The saturation field of a spin-(½, 3/2, 1) Heisenberg strip with three sites, one square and four pentagons per cell

Each cell n ∈ ℤ has spins aₙ, bₙ and cₙ of lengths ½, 3/2 and 1 (ħ = 1), and

H = H₀ − h Sᶻ_total, with H₀ = Σₙ [aₙ·bₙ + aₙ·cₙ + cₙ·bₙ₊₁ + bₙ·aₙ₊₁ + cₙ·cₙ₊₁].

Bracket h_sat, the least h at which the polarized state is a ground state.

Upper bounds are rounded up.

The polarized state has ⟨H₀⟩ = 2 × 3/4 + 1/2 + 3/2 + 1 = 4.5 per cell. A magnon (one spin lowered by a step) of momentum k costs an eigenvalue of h + T, where the Hermitian matrix T has

T_aa = −4, T_bb = −2, T_cc = −4 + 2 cos k, T_ab = 0.5√3 (1 + e^(−ik)), T_ac = 0.5√2, T_bc = 0.5√6 e^(−ik).

With u = cos k, det(h + T) = h³ + 2uh² − 10h² − 13.5uh + 28.5h + 20.5u − 20.5. This is h(h − 3)(h − 5) at k = 0 and h³ − 12h² + 42h − 41 at k = π. Over all k, the largest root in h occurs at k = π. Below it a magnon lowers the energy, so h_sat ≥ h₁ ≈ 6.528918.

For each spin let ν = s − Sᶻ and β = S⁺/√(2s). Then, summing the quadratic form over sites, H = const + β†(h + T)β + V, with

V = Σₙ [ν(aₙ)ν(bₙ) + ν(aₙ)ν(cₙ) + ν(cₙ)ν(bₙ₊₁) + ν(bₙ)ν(aₙ₊₁) + ν(cₙ)ν(cₙ₊₁) + (h − 2) ν(bₙ)(ν(bₙ) − 1)/3 + (h − 4) ν(cₙ)(ν(cₙ) − 1)/2].

Every part is nonnegative at h₁, so h_sat = h₁ exactly.

For comparison, H is the sum of the translates of

K = a₂·b₂ + a₂·c₂ + c₁·b₂ + b₂·a₃ + c₁·c₂ − h[(1/2) (aᶻ₂ + aᶻ₃ + cᶻ₁ + cᶻ₂) + bᶻ₂],

whose polarized state lies below all its states with 1, 2, 3 and 4 magnons beyond h ≈ 7.303, 6.479, 5.739 and 5.049 respectively (no larger number needs more than the highest of these), so h_sat ≤ 7.303. Adding to K the best terms that cancel between translates gives 6.52892.

With coupling g on cₙ·cₙ₊₁, the cluster c₁…c₃ confirms each h₁ as h_sat to 0.00001:

g | h₁ | reached at
−1 | 5.0300 | k ≈ 0.218π
0.25 | 5.0969 | k ≈ 0.396π
0.5 | 5.1788 | k ≈ 0.551π
1.5 | 8.3511 | k = π
2 | 10.2614 | k = π
3 | 14.1724 | k = π